Relaxation rate of a birth–death process with division

A count n = 0, 1, 2, … rises by one at rate b(n) = 4 + 6n (inflow + division) and falls by one at rate d(n) = n + 0.5n(n − 1) + 0.02n(n − 1)(n − 2) (decay + pairwise competition + three-body loss). Bound the generator's gap Δ, with no cut-off on n.

Bounds are rounded outwards (lower ones down, upper ones up), and the constant B in Hardy's inequality is rounded up. Percentages come from the printed bounds.

For any observable f, the differences f(n+1) − f(n) decay under a tridiagonal matrix whose row n is −d(n), a(n) = b(n) + d(n+1), −b(n+1). Constants drop out, so its lowest level is Δ. A positive trial vector with successive ratios v(n) gives Chen's Barta-type bound Δ ≥ inf κ(n), κ = a(n) − d(n)/v(n−1) − b(n+1)v(n).
With v = 1, κ = 0.06n² + 0.94n − 5, and runs −5, −4, −2.88, −1.64, −0.28, 1.2, …. Its least value is at n = 0, and gives no bound.

From π(n+1)/π(n) = b(n)/d(n+1), the equilibrium π runs 0.00059, 0.0024, 0.0078, 0.021, 0.043, 0.074, 0.108, 0.134, 0.145, 0.137, 0.114, 0.085, 0.057, 0.035, 0.019, 0.0096, 0.0045, …, with median 8. Hardy's inequality gives Δ ≥ 1/(4B), where B is the largest product of a tail's probability and the resistance Σ1/(πb) between it and the median. From the unrounded π, the largest on each side are 0.0005887 × 479.0 for n ≤ 0 and 0.3273 × 0.2591 for n ≥ 10. So Δ ≥ 1/(4 × 0.282) ≥ 0.886.

To force κ ≥ x, take p(n) = b(n+1)v(n) from the pivots p(n) = a(n) − x − b(n)d(n)/p(n−1):
n | b | d | a | p at x = 3.15, rounded down | at 3.16, up
0 | 4 | 0 | 5 | 1.85 | 1.84
1 | 10 | 1 | 13 | 4.444 | 4.406
2 | 16 | 3 | 22.12 | 8.168 | 8.066
3 | 22 | 6.12 | 32.48 | 12.84 | 12.63
4 | 28 | 10.48 | 44.2 | 18.19 | 17.81
5 | 34 | 16.2 | 57.4 | 23.96 | 23.32
6 | 40 | 23.4 | 72.2 | 29.98 | 28.91
7 | 46 | 32.2 | 88.72 | 36.16 | 34.33
8 | 52 | 42.72 | 107.08 | 42.49 | 39.22
9 | 58 | 55.08 | 127.4 | 49.06 | 42.79
10 | 64 | 69.4 | 149.8 | 56.11 | 42.85
11 | 70 | 85.8 | 174.4 | 64.21 | 31.08
12 | 76 | 104.4 | 201.32 | 74.6 | −57.12
13 | 82 | 125.32 | 230.68 | 89.77 | –
14 | 88 | 148.68 | 262.6 | – | –
As p(13) ≥ b(14), continue with v = 1. Then κ(14 + j) − 3.15 ≥ 0.06j² + 2.62j + 16.77 ≥ 0, so Δ ≥ 3.15. The pivot −57.12 shows that a finite block has a level at or below 3.16, so Δ ≤ 3.16.

The same two tests, with x optimized:
pivots kept | tail v | Δ ≥ | Δ ≤ | width over the best upper bound | seconds
3 | 1 | none | 3.55 | – | 0.04
5 | 1 | none | 3.31 | – | 0.04
8 | 1 | 2.28 | 3.207 | 29% | 0.04
11 | 1 | 3.125 | 3.169 | 1.4% | 0.04
14 | 1 | 3.1510 | 3.1555 | 0.14% | 0.04
16 | 1 | 3.15247 | 3.15325 | 0.025% | 0.05
19 | 1 | 3.15267 | 3.15272 | 0.0016% | 0.05

So 3.15267 ≤ Δ ≤ 3.15272, a width of 0.0016% of the upper bound. Hardy reaches 28% of that bound. The test function n has ⟨b⟩/Var n ≈ 54.1/7.62, about 2.25 times that bound (uncertified).